Spin conditions in density-matrix bounds: the hydroperoxide ion (HOO⁻) with O1–O2 at 1.8 Å, (10e, 7o)

The model geometry is Cs, with these bond lengths in Å: O1–O2 1.49; O1–H 0.96. Angle: H–O1–O2 99°. From there O1–O2 is set to 1.8 Å, the pieces moving rigidly. H is the Coulomb Hamiltonian of 10 electrons in the 7 natural orbitals of a CASSCF/cc-pVDZ solution, averaged equally over ³A″ and ¹A′, with 4 inner orbitals (4 a′) kept full. This finite model is defined by its integrals in double precision, and its lower bounds say nothing about the continuum.

Orbitals (Cs labels; main atomic weights):
1 (a′): O2 2s
2 (a″): O1 2pπ
3 (a′): σ(O1–H); O1 2p 64%, H 1s 33%
4 (a′): σ(O1–O2); O1 2p 57%, O2 2p 40%
5 (a″): O2 2pπ
6 (a′): σ*(O1–O2); O2 2p 60%, O1 2p 36%
7 (a′): σ*(O1–H); H 1s 58%, O1 2p 27%

The determinant Φ with occupations |2222110⟩ and unpaired spins up lies at −150.0997 hartree. E is H's lowest triplet eigenvalue, in millihartree (mEh) from there, and −E will be called the correlation energy. How much does each way of imposing the spin tighten the lower bound, and can the bounds order the triplet and the singlet of this H?

Energy bounds are rounded outwards (lower ones down, upper ones up). The gaps and percentages that follow come from the printed numbers.

⟨H⟩ is linear in the one- and two-electron density matrices (the moments), so its minimum under conditions that every state obeys is a lower bound, here certified in interval arithmetic. The minimizing moments are called the optimum. With annihilators a, occupations n = a†a and their total N, ⟨B†B⟩ ≥ 0 for any linear combination B of monomials aa (D), a†a† (Q) or a†a (G). For aaa (T1) or a†aa (T2), the three-electron terms cancel in ⟨B†B + BB†⟩ ≥ 0. T2′ is ⟨B†B + CC†⟩ ≥ 0, where C is of type a†aa and B adds single annihilators to it.

Full CI (110 ³A″ functions) gives a state Ψ with the leading weights |2222110⟩ 0.954, |2121220⟩ 0.018, |2202112⟩ 0.010, |2221120⟩ 0.010, |2211121⟩ 0.0036, |2212111⟩ 0.0012 and occupations 1.999, 1.981, 1.972, 1.968, 1.019, 1.032, 0.029. Ψ proves E ≤ −47.221 and is numerically exact, so a lower bound's gap to that is its own slack. The lowest singlet (¹A′, led by |2222200⟩ 0.913, |2220220⟩ 0.057) is at most −97.386 and the lowest quintet (⁵A′, led by |2122111⟩ 0.960, |2121121⟩ 0.033) is at most 494.1.

With only ⟨X(N − 10)⟩ = 0, for X = 1 or a†a, every spin is admitted, so the singlet caps the bound at −97.386. ⟨X(S_z − 1)⟩ = 0 admits every S ≥ 1. ⟨S²⟩ = 2 on spin-averaged moments admits mixtures, such as 2/3 singlet and 1/3 quintet (2/3×0 + 1/3×6 = 2). Those trial states give 2/3×(−97.386) + 1/3×494.1 ≈ 99.8, which is above E, so this mixture does no harm. One can also fix ⟨S²⟩ together with any S_z of the triplet. In the top component, S_z = 1, which is Ψ's and has 6 ↑ and 4 ↓ electrons, ⟨S₋S₊⟩ = 2 − 1×2 = 0, so ⟨XS₊⟩ = 0 as well.

Lower bounds on E, with gaps over the correlation energy (– was not run):
imposed | moments | DQG | DQG+T1 | DQG+T1+T2′ | seconds | ⟨S²⟩ at DQG
no spin | 365 | −103.1 (118%) | −99.5 (111%) | −97.5 (106%) | 0.1/0.2/1.7 | 0.04
S², averaged | 365 | −56.11 (19%) | −54.01 (14%) | −47.807 (1.2%) | 0.09/0.2/1.5 | 2.00
S_z = 1 alone | 923 | −48.310 (2.3%) | −47.511 (0.61%) | – | 0.7/1.1 | 2.00
S², S_z = 0 | 923 | −54.77 (16%) | −52.75 (12%) | – | 0.6/1 | 2.00
S², S_z = 1, S₊ | 923 | −48.174 (2.0%) | −47.508 (0.61%) | −47.230 (0.019%) | 0.7/1.2/8.4 | 2.00

The top component closes 89% of the averaged DQG gap. In a true triplet, the projection theorem gives that component's n↑, n↓ = n/2 ± 1/2 ⟨s·S⟩ for an orbital with occupation n and spin s. At the DQG optima (uncertified):
orbital | n↑, n↓ in Ψ | top component | averaged n | averaged ⟨s·S⟩ | implied n↑, n↓
1 | 1.000, 0.999 | 1.000, 0.999 | 1.999 | 0.001 | 1.000, 0.999
2 | 1.000, 0.981 | 1.000, 0.979 | 1.961 | 0.036 | 0.999, 0.963
3 | 0.986, 0.986 | 0.986, 0.985 | 1.966 | 0.013 | 0.990, 0.977
4 | 1.000, 0.968 | 0.999, 0.967 | 1.955 | 0.030 | 0.993, 0.963
5 | 1.000, 0.019 | 1.000, 0.021 | 1.051 | 0.956 | 1.004, 0.048
6 | 1.000, 0.033 | 0.999, 0.033 | 1.026 | 0.952 | 0.989, 0.037
7 | 0.015, 0.014 | 0.017, 0.015 | 0.042 | 0.013 | 0.028, 0.015
No triplet has n₅↑ = 1.004.

Even in the top component, the DQG optimum violates T1, for example on orbitals 2 [O1 2pπ], 3 [σ(O1–H)], 5 [O2 2pπ], 6 [σ*(O1–O2)] and 7 [σ*(O1–H)]. Take B₁ = a₆↓a₅↓a₃↓ and B₂ = a₇↓a₆↓a₂↓ (braces are anticommutators).
rounded mean of | Ψ | DQG
{B₁†, B₁} = n₃↓n₅↓n₆↓ + (1−n₃↓)(1−n₅↓)(1−n₆↓) = 1 − n₃↓ − n₅↓ − n₆↓ + n₃↓n₅↓ + n₃↓n₆↓ + n₅↓n₆↓ | 0.0291 | 0.0283
{B₂†, B₂} = n₂↓n₆↓n₇↓ + (1−n₂↓)(1−n₆↓)(1−n₇↓) | 0.0021 | 0.0015
{B₁†, B₂} = −[n₆↓ + (1−n₆↓)]a†₃↓a†₅↓a₇↓a₂↓ = −a†₃↓a†₅↓a₇↓a₂↓ | 0.0072 | 0.0082
In the last column the cross term's size exceeds the Cauchy–Schwarz limit √(0.0283×0.0015) = 0.0065. For B = B₁ − 3B₂, ⟨B†B + BB†⟩ = 0.0283 + 9×0.0015 − 6×0.0082 = −0.0074, against 0.0048 in Ψ. Alone, this 2×2 block gives E ≥ −48.169, closing 0.5% of the gap.

There too, the DQG optimum violates T2, for example on orbitals 2 [O1 2pπ], 3 [σ(O1–H)], 5 [O2 2pπ], 6 [σ*(O1–O2)] and 7 [σ*(O1–H)]. Take B₁ = a†₂↓a₆↓a₃↓ and B₂ = a†₅↓a₇↓a₆↓.
rounded mean of | Ψ | DQG
{B₁†, B₁} = (1−n₂↓)n₃↓n₆↓ + n₂↓(1−n₃↓)(1−n₆↓) = n₂↓ − n₂↓n₃↓ − n₂↓n₆↓ + n₃↓n₆↓ | 0.0292 | 0.0286
{B₂†, B₂} = (1−n₅↓)n₆↓n₇↓ + n₅↓(1−n₆↓)(1−n₇↓) | 0.0022 | 0.0014
{B₁†, B₂} = −[n₆↓ + (1−n₆↓)]a†₃↓a†₅↓a₇↓a₂↓ = −a†₃↓a†₅↓a₇↓a₂↓ | 0.0072 | 0.0082
In the last column the cross term's size exceeds the Cauchy–Schwarz limit √(0.0286×0.0014) = 0.0063. For B = B₁ − 3B₂, ⟨B†B + BB†⟩ = 0.0286 + 9×0.0014 − 6×0.0082 = −0.0080, against 0.0058 in Ψ. Alone, this 2×2 block gives E ≥ −48.171, closing 0.3% of the gap.

With averaged moments, the DQG optimum violates T1, for example on orbitals 3 [σ(O1–H)], 4 [σ(O1–O2)] and 7 [σ*(O1–H)]. For B = a₇↓a₄↑a₃↑, {B†, B} = n₃↑n₄↑n₇↓ + (1−n₃↑)(1−n₄↑)(1−n₇↓) = 1 − n₃↑ − n₄↑ − n₇↓ + n₃↑n₄↑ + n₃↑n₇↓ + n₄↑n₇↓ has the mean 0.002 in the averaged Ψ, but −0.004 in that optimum.

The singlet is bounded with averaged moments and ⟨S²⟩ = 0. With the top component's bounds and the two trial energies, that encloses its height above the triplet.
conditions | singlet ≥ | at least | at most
DQG | −100.62 | −100.62 − (−47.221) = −53.399 | −97.386 − (−48.174) = −49.212
DQG+T1 | −98.981 | −98.981 − (−47.221) = −51.760 | −97.386 − (−47.508) = −49.878
DQG+T1+T2′ | −97.476 | −97.476 − (−47.221) = −50.255 | −97.386 − (−47.230) = −50.156
DQG proves that the singlet is the lower of the two in these orbitals, and the last rung pins the splitting to a width of 0.099, or 0.20% of the trial energies' difference.